Proving Temple's hypothesis for ¹Ag, ³B₃u and ¹B₃u in Li₂H₂⁶⁺ (60° rhombus, R = 2 bohr)

Two electrons move in the continuum around fixed nuclei: Li(1), H(1), Li(2) and H(2) go round a rhombus of side R, whose angle at Li(1) is 60°, where R = 2. In atomic units Ĥ = h₁ + h₂ + 1/r₁₂, with h = −∇²/2 − 3/r_Li(1) − 1/r_H(1) − 3/r_Li(2) − 1/r_H(2). Energies omit the nuclear repulsion, 1/2 + 4·3/2 + 9/3.464 ≈ 9.098. The point group is D2h, with Li(1) at (1.73, 0, 0), H(1) at (0, 1.00, 0), Li(2) at (−1.73, 0, 0) and H(2) at (0, −1.00, 0). In each of the sectors ¹Ag (totally symmetric), ³B₃u (transforming like x) and ¹B₃u, the levels are E₀ ≤ E₁ ≤ …, with each multiplet counted once. How much repulsion must a bound on E₁ keep for Temple's inequality to bound E₀?

Bounds are rounded outwards (lower ones and ρ down, upper ones up). Gaps and widths come from the printed numbers, and the gaps are rounded up.

For a normalized ψ of K symmetrized correlated Gaussians, λ = ⟨Ĥ⟩ is an upper bound and r = (Ĥ − λ)ψ is the residual. If λ < ρ ≤ E₁, then (Ĥ − E₀)(Ĥ − ρ) ≥ 0, which gives Temple's E₀ ≥ λ − ‖r‖²/(ρ − λ). Even with half its kinetic energy, h is certified to stay above −13.9. So with T the electrons' kinetic energy and any s > 0, Ĥ + c ≥ (T + s)/2 for c = 27.8 + s/2. Dividing the product by Ĥ + c discounts the residual's short wavelengths, and gives the weighted bound E₀ ≥ λ − μ(ρ + c)/(ρ − λ) for a certified μ ≥ 2⟨r|(T + s)⁻¹|r⟩. Both norms are rounded up far enough to cover the rounding of λ.

The states of h below −1.37 are counted by the eigenvalues above 1 of its Birman–Schwinger kernel. Expanding that in 2024 Sturmians, with a bound on the rest, shows that eigenvalue number 33 is at most 0.984, so there are only 32: 8×ag + 6×b₃u + 5×b₂u + 4×b₁u + 3×b₁g + 3×b₂g + 2×b₃g + au. Gaussian orbitals |i⟩ approximate those, and b₁u + 2×ag + b₂u + b₁g + b₂g + 2×b₃u more allow for correlation. Bounds on their residuals prove h ≥ Σ eᵢ|i⟩⟨i| − 1.37(1 − P), where P projects on all 40. These are the main ones used below, with their radius about the centre of charge, their mean inverse distance from each kind of centre (which shows where they sit) and their e:

orbital | √⟨r²⟩ | ⟨1/r_Li(1)⟩ | ⟨1/r_H(1)⟩ | e
1ag | 1.78 | 1.63 | 0.51 | −6.394
1b₃u | 1.79 | 1.64 | 0.51 | −6.384
2ag | 1.24 | 0.62 | 0.94 | −4.109
2b₃u | 1.7 | 0.71 | 0.63 | −2.878
3ag | 2.6 | 0.51 | 0.45 | −2.614
3b₃u | 2.8 | 0.55 | 0.37 | −2.507
5ag | 2.8 | 0.45 | 0.45 | −2.129
5b₃u | 3.4 | 0.39 | 0.36 | −1.607

Without repulsion a configuration has its bare energy, the sum of its e. A state with an electron outside P is only known to lie above −6.394 − 1.37 = −7.764, a ceiling on every bound from these orbitals. Bazley's projection restores part of the repulsion: by Cauchy–Schwarz, 1/r₁₂ is at least the operator that is (Q r₁₂ Q)⁻¹ on a set Q of configurations and 0 elsewhere, so that replacement lowers every level. A bound is set either by an eigenvalue of the matrix inside Q or by something left outside. Q starts from the lowest two configurations. Each later step adds the lowest one outside if that holds the bound down, and otherwise the one that gains most at that step. The first few give a certificate: with their bare energies D on a diagonal and a rounded matrix M ≥ Q r₁₂ Q, completing squares in D + M⁻¹ − x leaves as many negative ones as there are eigenvalues below x. That is done with the exact M⁻¹ and shown rounded, without terms under 0.0005, and rounding M and x can leave it a little below the table's row for the same configurations. The conclusions use each table's last row, and not these short certificates. Each table also shows how far below λ the two bounds on E₀ fall with that ρ, rounded up.

¹Ag has 10·11/2 (ag⊗ag) + 8·9/2 (b₃u⊗b₃u) + 6·7/2 (b₂u⊗b₂u) + 5·6/2 (b₁u⊗b₁u) + 4·5/2 (b₁g⊗b₁g) + 4·5/2 (b₂g⊗b₂g) + 2·3/2 (b₃g⊗b₃g) + 1·2/2 (au⊗au) = 151 configurations. With K = 128 (52 s), λ = −12.4663286, ‖r‖² = 0.378, s = 5, c = 30.3 and μ = 8.13×10⁻⁷.

added to Q | its bare energy | ρ set by | ρ | ρ − λ | Temple gap | weighted gap
nothing |  | (1b₃u)² | −12.768 | −0.3016714 | no bound | no bound
(1ag)² | −6.394 − 6.394 = −12.788 | Q's matrix | −12.310 | 0.1563286 | 2.42 | 0.0000936
(1b₃u)² | −6.384 − 6.384 = −12.768 | Q's matrix | −11.423 | 1.0433286 | 0.363 | 0.0000148
1ag 2ag | −6.394 − 4.109 = −10.503 | Q's matrix | −11.409 | 1.0573286 | 0.358 | 0.0000146
1b₃u 2b₃u | −6.384 − 2.878 = −9.262 | Q's matrix | −11.397 | 1.0693286 | 0.354 | 0.0000144
1b₃u 3b₃u | −6.384 − 2.507 = −8.891 | Q's matrix | −11.388 | 1.0783286 | 0.351 | 0.0000143
1ag 3ag | −6.394 − 2.614 = −9.008 | Q's matrix | −11.377 | 1.0893286 | 0.348 | 0.0000142
all 151 |  | Q's matrix | −11.235 | 1.2313286 | 0.307 | 0.0000126

In this order it takes one configuration to lift ρ above λ. For the first three, with x = −11.431:

rows of M | rows of M⁻¹, to four decimals | diagonal of D + M⁻¹ − x
2.10  −1.35  0.05 | 0.8166  0.5315  0.0503 | −0.5404
−1.35  2.10  −0.27 | 0.5315  0.8303  0.0969 | −0.5067
0.05  −0.27  2.04 | 0.0503  0.0969  0.5018 | 1.4298

The quadratic form is about 1.430(v₃ + 0.035v₁ + 0.068v₂)² − 0.542(v₁ − 0.974v₂)² + 0.0011v₂². Outside Q nothing is below 1b₃u 2b₃u at −9.262, so E₁ ≥ −11.431, against the table's −11.409.

³B₃u has 10·8 (ag⊗b₃u) + 6·4 (b₂u⊗b₁g) + 5·4 (b₁u⊗b₂g) + 2·1 (b₃g⊗au) = 126 configurations. With K = 128 (56 s), λ = −12.46623265, ‖r‖² = 0.391, s = 10, c = 32.8 and μ = 7.59×10⁻⁷.

added to Q | its bare energy | ρ set by | ρ | ρ − λ | Temple gap | weighted gap
nothing |  | 1b₃u 2ag | −10.493 | 1.97323265 | 0.199 | 0.00000859
1ag 1b₃u | −6.394 − 6.384 = −12.778 | 1b₃u 2ag | −10.493 | 1.97323265 | 0.199 | 0.00000859
1b₃u 2ag | −6.384 − 4.109 = −10.493 | Q's matrix | −10.010 | 2.45623265 | 0.160 | 0.00000705
1ag 2b₃u | −6.394 − 2.878 = −9.272 | Q's matrix | −9.993 | 2.47323265 | 0.159 | 0.00000700
2ag 2b₃u | −4.109 − 2.878 = −6.987 | Q's matrix | −9.989 | 2.47723265 | 0.158 | 0.00000699
2ag 3b₃u | −4.109 − 2.507 = −6.616 | Q's matrix | −9.987 | 2.47923265 | 0.158 | 0.00000699
1b₃u 5ag | −6.384 − 2.129 = −8.513 | Q's matrix | −9.985 | 2.48123265 | 0.158 | 0.00000698
all 126 |  | Q's matrix | −9.973 | 2.49323265 | 0.157 | 0.00000695

Dropping the repulsion already gives ρ > λ. For the first three, with x = −9.997:

rows of M | rows of M⁻¹, to four decimals | diagonal of D + M⁻¹ − x
3.46  −0.23  0.21 | 0.2921  0.0268  −0.0211 | −2.4889
−0.23  2.10  −0.52 | 0.0268  0.5075  0.1148 | 0.0115
0.21  −0.52  2.25 | −0.0211  0.1148  0.4729 | 1.1979

The quadratic form is about −2.489(v₁ − 0.011v₂ + 0.008v₃)² + 1.198(v₃ + 0.096v₂)² + 0.0009v₂². Outside Q nothing is below 1b₃u 3ag at −8.998, so E₁ ≥ −9.997, against the table's −9.993.

¹B₃u has 10·8 (ag⊗b₃u) + 6·4 (b₂u⊗b₁g) + 5·4 (b₁u⊗b₂g) + 2·1 (b₃g⊗au) = 126 configurations. With K = 128 (52 s), λ = −11.0733244, ‖r‖² = 0.416, s = 10, c = 32.8 and μ = 4.90×10⁻⁶.

added to Q | its bare energy | ρ set by | ρ | ρ − λ | Temple gap | weighted gap
nothing |  | 1b₃u 2ag | −10.493 | 0.5803244 | 0.717 | 0.0001884
1ag 1b₃u | −6.394 − 6.384 = −12.778 | 1b₃u 2ag | −10.493 | 0.5803244 | 0.717 | 0.0001884
1b₃u 2ag | −6.384 − 4.109 = −10.493 | Q's matrix | −9.984 | 1.0893244 | 0.382 | 0.0001027
1ag 2b₃u | −6.394 − 2.878 = −9.272 | Q's matrix | −9.955 | 1.1183244 | 0.372 | 0.0001001
2ag 3b₃u | −4.109 − 2.507 = −6.616 | Q's matrix | −9.953 | 1.1203244 | 0.372 | 0.0001000
1b₃u 5ag | −6.384 − 2.129 = −8.513 | Q's matrix | −9.951 | 1.1223244 | 0.371 | 0.0000998
1ag 5b₃u | −6.394 − 1.607 = −8.001 | Q's matrix | −9.949 | 1.1243244 | 0.370 | 0.0000996
all 126 |  | Q's matrix | −9.927 | 1.1463244 | 0.363 | 0.0000978

Dropping the repulsion already gives ρ > λ. For the first three, with x = −9.956:

rows of M | rows of M⁻¹, to four decimals | diagonal of D + M⁻¹ − x
0.739  −0.153  −0.099 | 1.3940  0.1334  0.0987 | −1.4280
−0.153  2.025  −0.575 | 0.1334  0.5467  0.1506 | 0.0097
−0.099  −0.575  2.175 | 0.0987  0.1506  0.5041 | 1.1881

The quadratic form is about −1.428(v₁ − 0.093v₂ − 0.069v₃)² + 1.195(v₃ + 0.134v₂)² + 0.0007v₂². Outside Q nothing is below 1b₃u 3ag at −8.998, so E₁ ≥ −9.956, against the table's −9.955.

Below, E₀ is enclosed by λ and the smallest gap. Separate Ritz calculations bound E₁ from above. The width of E₀'s enclosure is given relative to the ionization energy (the ion's ground energy, from a separate trial function, less this level's upper bound: −6.386 + 12.466 = 6.080 for ¹Ag, −6.386 + 12.466 = 6.080 for ³B₃u, −6.386 + 11.073 = 4.687 for ¹B₃u).

sector | leading configurations of E₀ → E₁ (uncertified) | E₀ | width | E₁ | E₁ − E₀
¹Ag | (1ag)² (50%) → (1b₃u)² (48%) | [−12.4663412, −12.4663286] | 0.00021% | [−11.235, −11.073] | [1.231, 1.394]
³B₃u | 1ag 1b₃u (over 99%) → 1b₃u 2ag (98%) | [−12.46623960, −12.46623265] | 0.00011% | [−9.973, −9.955] | [2.493, 2.512]
¹B₃u | 1ag 1b₃u (95%) → 1b₃u 2ag (93%) | [−11.0734222, −11.0733244] | 0.0021% | [−9.927, −9.890] | [1.146, 1.184]

The second Ritz value of ψ's Gaussians, −11.065 in ¹Ag, −9.946 in ³B₃u and −9.887 in ¹B₃u, is above E₁ and would be a false ρ. The lowest triplet is ³B₃u, as the same methods give ³Ag ≥ −9.985, ³B₂u ≥ −9.428, ³B₁g ≥ −9.417 and at least −9.083 in every other sector.